A sum of squares for a Heisenberg magnet on a triangular prism

Site i has spin sᵢ and spin vector Sᵢ (ħ = 1). Enclose the lowest eigenvalue E₀ of
  (a) H = 2S₁·S₂ + 2S₁·S₃ + S₁·S₄ + 2S₂·S₃ + S₂·S₅ + S₃·S₆ + 2S₄·S₅ + 2S₄·S₆ + 2S₅·S₆, with all spins 1/2
  (b) H = 4S₁·S₂ + 4S₁·S₃ + S₁·S₄ + 4S₂·S₃ + S₂·S₅ + S₃·S₆ + 3S₄·S₅ + 3S₄·S₆ + 3S₅·S₆, with all spins 1/2

Bounds are rounded outwards (lower ones down, upper ones up). Percentages come from the rounded numbers as printed.

(a) The aim is to write the energy as a constant plus squares A†A, whose means cannot be negative. Write [i j] for 4Sᵢ·Sⱼ. For spins ½, [i j]² = 3 − 2[i j] and [i j][j k] + [j k][i j] = 2[i k]. H is unchanged by the site permutations (1 5 3 4 2 6) and (1 2)(4 5). Average the ground state over the group that these generate, and write ≃ between operators that then have equal means. Let K = 4H ≃ 12[1 2] + 3[1 4], and take
  A₁ = 2[1 4] + 5[1 5] + 2[1 6] + 2[3 5] + [4 5] − 2[5 6]
    A₁² = 126 + 2[1 4] + 18[4 5] + 4[4 6] + 8[1 4][3 5] − 54[1 5] − 8[1 4][5 6] + 12[5 6] + 20[1 3] − 28[1 6] + 8[1 6][3 5] + 4[1 6][4 5] − 8[3 5] + 4[3 4] − 8[3 6] ≃ 126 − 6[1 4] + 54[1 2] + 8[1 4][2 6] − 86[1 5] − 8[1 4][2 3] + 8[1 6][2 4] + 4[1 2][3 4]
  A₂ = 10 − [1 6] + 2[2 5] + 2[3 5] + 3[4 5] + [4 6] + 4[5 6]
    A₂² = 205 − 22[1 6] + 32[2 5] + 32[3 5] + 50[4 5] + 42[4 6] + 54[5 6] − 4[1 6][2 5] − 4[1 6][3 5] − 6[1 6][4 5] − 2[1 4] − 8[1 5] + 8[2 3] + 12[2 4] + 4[2 5][4 6] + 16[2 6] + 12[3 4] + 4[3 5][4 6] + 16[3 6] ≃ 205 + 42[1 5] + 46[1 4] + 154[1 2] − 4[1 4][2 6] − 4[1 6][2 4] − 2[1 2][3 4] + 4[1 4][2 3]
Let W = A₁² + 2A₂², and compare it with the energy term by term:
operator | coefficient in W | in 30K
[1 2] | 54 + 2·154 = 362 | 360
[1 4] | −6 + 2·46 = 86 | 90
[1 4][2 6] | 8 + 2·(−4) = 0 | 0
[1 5] | −86 + 2·42 = −2 | 0
[1 4][2 3] | −8 + 2·4 = 0 | 0
[1 6][2 4] | 8 + 2·(−4) = 0 | 0
[1 2][3 4] | 4 + 2·(−2) = 0 | 0
1 | 126 + 2·205 = 536 | 0
So 30K ≃ W − 536 − 2[1 2] + 4[1 4] + 2[1 5]. As ⟨W⟩ ≥ 0 and each bracket is −3 or 1, 4E₀ ≥ (−536 − 2 − 12 − 6)/30 = −278/15 ≥ −18.5334.

For an upper bound, take 2a + 2b + 2c + d, where a = (1,2)(3,6)(4,5), b = (1,3)(2,5)(4,6), c = (1,4)(2,3)(5,6), d = (1,4)(2,5)(3,6) are products of singlets (↑↓ − ↓↑)/√2. Between two of them, Sᵢ·Sⱼ is −3/4 or 3/4 times the overlap if their bonds link i to j in an odd or even number of steps, and otherwise 0. So
  ⟨a|H|a⟩ = (3/4)(−2 − 1 − 2) = −15/4
  ⟨a|b⟩ = 1/4, ⟨a|H|b⟩ = (3/16)(−2 − 2 − 1 + 2 − 1 − 1 − 2 − 2 + 2) = −21/16
  ⟨a|c⟩ = 1/4, ⟨a|H|c⟩ = (3/16)(−2 + 2 − 1 − 2 − 1 − 1 − 2 + 2 − 2) = −21/16
  ⟨a|d⟩ = 1/2, ⟨a|H|d⟩ = (3/8)(−2 − 1 − 1 − 1 − 2) = −21/8
  ⟨b|H|b⟩ = (3/4)(−2 − 1 − 2) = −15/4
  ⟨b|c⟩ = 1/4, ⟨b|H|c⟩ = (3/16)(2 − 2 − 1 − 2 − 1 − 1 + 2 − 2 − 2) = −21/16
  ⟨b|d⟩ = 1/2, ⟨b|H|d⟩ = (3/8)(−2 − 1 − 1 − 1 − 2) = −21/8
  ⟨c|H|c⟩ = (3/4)(−1 − 2 − 2) = −15/4
  ⟨c|d⟩ = 1/2, ⟨c|H|d⟩ = (3/8)(−1 − 2 − 1 − 1 − 2) = −21/8
  ⟨d|H|d⟩ = (3/4)(−1 − 1 − 1) = −9/4
and ⟨H⟩ = [4·(−15/4) + 8·(−21/16) + 8·(−21/16) + 4·(−21/8) + 4·(−15/4) + 8·(−21/16) + 4·(−21/8) + 4·(−15/4) + 4·(−21/8) − 9/4]/[4 + 8·(1/4) + 8·(1/4) + 4·(1/2) + 4 + 8·(1/4) + 4·(1/2) + 4 + 4·(1/2) + 1] = −4.41.

Hence −4.6334 ≤ E₀ ≤ −4.41, a gap of 5.1% of the trial energy's depth below the spectrum's mean (at 0). Numerically (uncertified) E₀ ≈ −4.4123, so the lower bound has 99% of the slack.

(b) H is unchanged by the site permutations (1 2 3)(4 5 6) and (1 2)(4 5). Average the ground state over the group that these generate, and write ≃ between operators that then have equal means. Let K = 4H ≃ 12[1 2] + 3[1 4] + 9[4 5], and take
  A₁ = 7 + [1 2] + 2[1 3] + 2[2 3] + [3 6]
    A₁² = 79 + 20[1 2] + 24[1 3] + 24[2 3] + 12[3 6] + 2[1 2][3 6] + 4[1 6] + 4[2 6] ≃ 79 + 68[1 2] + 12[1 4] + 2[1 4][2 3] + 8[1 5]
  A₂ = 8 + [1 4] + 2[4 5] + 3[4 6] + 2[5 6]
    A₂² = 118 + 14[1 4] + 36[4 5] + 38[4 6] + 36[5 6] + 4[1 5] + 6[1 6] + 4[1 4][5 6] ≃ 118 + 14[1 4] + 110[4 5] + 10[1 5] + 4[1 4][5 6]
  A₃ = 3[1 2] + [1 4] − 2[1 6] − 2[2 5] − 4[2 6] − 2[3 6] + 2[4 6] − 2[5 6]
    A₃² = 138 − 2[1 2] − 10[2 4] − 36[2 6] − 4[1 5] − 28[1 6] − 12[1 2][3 6] + 12[1 2][4 6] − 12[1 2][5 6] − 10[1 4] − 12[4 6] − 4[1 4][2 5] − 8[1 4][2 6] − 4[1 4][3 6] − 4[1 4][5 6] + 8[1 6][2 5] + 8[1 3] + 8[2 5] + 8[5 6] + 8[2 5][3 6] − 8[2 5][4 6] + 16[2 3] − 8[3 6] − 8[3 4] + 8[3 5] − 8[4 5] ≃ 138 + 22[1 2] − 78[1 5] − 12[1 4][2 3] − 10[1 4] − 12[4 5] − 12[1 4][5 6]
Let W = 6A₁² + 3A₂² + A₃²:
operator | in W | in 36K
[1 2] | 6·68 + 22 = 430 | 432
[1 4] | 6·12 + 3·14 − 10 = 104 | 108
[4 5] | 3·110 − 12 = 318 | 324
[1 4][2 3] | 6·2 − 12 = 0 | 0
[1 5] | 6·8 + 3·10 − 78 = 0 | 0
[1 4][5 6] | 3·4 − 12 = 0 | 0
1 | 6·79 + 3·118 + 138 = 966 | 0
So 36K ≃ W − 966 + 2[1 2] + 4[1 4] + 6[4 5]. Thus 4E₀ ≥ (−966 − 6 − 12 − 18)/36 = −167/6 ≥ −27.8334.

For an upper bound, take 3a + 3b + 3c + d, where a = (1,2)(3,6)(4,5), b = (1,3)(2,5)(4,6), c = (1,4)(2,3)(5,6), d = (1,4)(2,5)(3,6). So
  ⟨a|H|a⟩ = (3/4)(−4 − 1 − 3) = −6
  ⟨a|b⟩ = 1/4, ⟨a|H|b⟩ = (3/16)(−4 − 4 − 1 + 4 − 1 − 1 − 3 − 3 + 3) = −15/8
  ⟨a|c⟩ = 1/4, ⟨a|H|c⟩ = (3/16)(−4 + 4 − 1 − 4 − 1 − 1 − 3 + 3 − 3) = −15/8
  ⟨a|d⟩ = 1/2, ⟨a|H|d⟩ = (3/8)(−4 − 1 − 1 − 1 − 3) = −15/4
  ⟨b|H|b⟩ = (3/4)(−4 − 1 − 3) = −6
  ⟨b|c⟩ = 1/4, ⟨b|H|c⟩ = (3/16)(4 − 4 − 1 − 4 − 1 − 1 + 3 − 3 − 3) = −15/8
  ⟨b|d⟩ = 1/2, ⟨b|H|d⟩ = (3/8)(−4 − 1 − 1 − 1 − 3) = −15/4
  ⟨c|H|c⟩ = (3/4)(−1 − 4 − 3) = −6
  ⟨c|d⟩ = 1/2, ⟨c|H|d⟩ = (3/8)(−1 − 4 − 1 − 1 − 3) = −15/4
  ⟨d|H|d⟩ = (3/4)(−1 − 1 − 1) = −9/4
and ⟨H⟩ = [9·(−6) + 18·(−15/8) + 18·(−15/8) + 6·(−15/4) + 9·(−6) + 18·(−15/8) + 6·(−15/4) + 9·(−6) + 6·(−15/4) − 9/4]/[9 + 18·(1/4) + 18·(1/4) + 6·(1/2) + 9 + 18·(1/4) + 6·(1/2) + 9 + 6·(1/2) + 1] = −666/101 ≤ −6.5940.

Hence −6.9584 ≤ E₀ ≤ −6.5940, a gap of 5.5% of the trial energy's depth below the spectrum's mean (at 0). Numerically E₀ ≈ −6.5944, so the lower bound has over 99% of the slack.